Sharing out the kinetic energy in H₁₀⁹⁺ as a pentagonal antiprism

Nuclei 1–5 (charge 1) are at height z = 0.8, 1.7 from the z axis, at azimuths 0°, 72°, …, 288°; nuclei 6–10 (charge 1) are at height z = −0.8, 1.7 from the z axis, at azimuths 36°, 108°, …, 324°. They are held fixed. An electron in ℝ³, at distances r₁, …, r₁₀ from them, has H = −½Δ − 1/r₁ − … − 1/r₁₀ in atomic units. How well do fragments of fewer than 10 nuclei bound its ground energy E from below?

Bounds are rounded outwards (lower ones down, upper ones up). Gaps, and the percentages of them closed, come from the printed bounds.

The point group D₅d makes all 10 sites equivalent. The distances are
site | to 1–10
1 | 1.91 (×2), 1.998 (×2), 3.18 (×2), 3.23 (×2), 3.76

If H is an average of Hamiltonians with charges on fewer sites, E is at least the average of their ground energies, since H's ground state is a trial state for each of these fragments. If each fragment's weight is shared among its images under D₅d, it's enough to match the total charge 10 on {1–10}. Single atoms do best with charge 10 each, which gives E ≥ −50. For more sites, a search with linear programs picks weights, and charges in steps of 0.5. Beyond pairs it skips some sets of sites, favouring the most spread out. Pairs are certified in spheroidal coordinates, larger fragments by Birman–Schwinger.

With nearest-neighbour pairs:
−½Δ − 5/r₁ − 5/r₆ (sites 1.91 apart) ≥ −15.14, weight 1
Its images average to H, so E ≥ −15.14.

With all pairs:
−½Δ − 5/r₁ − 5/r₈ (sites 3.76 apart) ≥ −13.84, weight 1
Its images average to H, so E ≥ −13.84.

With triples:
−½Δ − 3/r₁ − 3/r₃ − 3/r₉ (sites 3.23, 3.18, 3.18 apart) ≥ −6.47, weight 1/3
−½Δ − 3.5/r₁ − 3.5/r₃ − 3.5/r₉ ≥ −8.47, weight 2/3
The charges add up: (1/3)(9) + (2/3)(10.5) = 10 on {1–10}. So E ≥ −(1/3)(6.47) − (2/3)(8.47) ≥ −7.81.

With quadruples:
−½Δ − 2.5/r₁ − 2.5/r₂ − 2.5/r₈ − 2.5/r₉ (sites 1.998, 3.76, 3.18, 3.18, 3.76, 1.998 apart) ≥ −6.05, weight 1
Its images average to H, so E ≥ −6.05.

With quintuples:
−½Δ − 2/r₁ − 2/r₂ − 2/r₄ − 2/r₇ − 2/r₉ (sites 1.91 or more apart) ≥ −5.50, weight 1
Its images average to H, so E ≥ −5.50.

With sextuples:
−½Δ − 1.5/r₁ − 1.5/r₂ − 1.5/r₃ − 1.5/r₈ − 1.5/r₉ − 1.5/r₁₀ (sites 1.91 or more apart) ≥ −4.48, weight 2/3
−½Δ − 2/r₁ − 2/r₂ − 2/r₃ − 2/r₈ − 2/r₉ − 2/r₁₀ ≥ −6.32, weight 1/3
The charges add up: (2/3)(9) + (1/3)(12) = 10 on {1–10}. So E ≥ −(2/3)(4.48) − (1/3)(6.32) ≥ −5.10.

All 10 nuclei together, with 18 Sturmian shells each, give −4.7601 ≤ E ≤ −4.7583 in 3.7 s. Gaps are measured from −4.7583.
fragments | site sets tried | lower | gap/(−E) | previous gap closed | added time
atoms | 1 | −50 | 951% | – | –
nearest-neighbour pairs | 1 | −15.14 | 218% | 77% | 0.1 s
all pairs | 5 | −13.84 | 191% | 13% | 0.4 s
triples | 4 | −7.81 | 64% | 66% | 10 s
quadruples | 4 | −6.05 | 27% | 58% | 8.5 s
quintuples | 4 | −5.50 | 16% | 43% | 14 s
sextuples | 4 | −5.10 | 7.2% | 54% | 17 s

By weight, the chosen pairs are 3.76 apart, against 2.71 over all 45 pairs. Searching again without one pair and its equivalents takes −13.84 to −14.05 for {1,8}. The pair bound lets each fragment choose its own state, with these uncertified moments:
state | ⟨−½Δ⟩ | ⟨1/r⟩ at 1–10
{1,8}, charges 5, 5 | 12.5 | 2.63
all 10 | 0.55 | 0.531
On average they pay 12.5 of kinetic energy for 26.3 of attraction, where the real state pays 0.55 for 5.3.

The nuclei repel by at least 17.79, so the −15.14 from nearest-neighbour pairs, unlike the atoms' bound, puts this geometry above −0.5, the energy of hydrogen and 9 distant bare nuclei.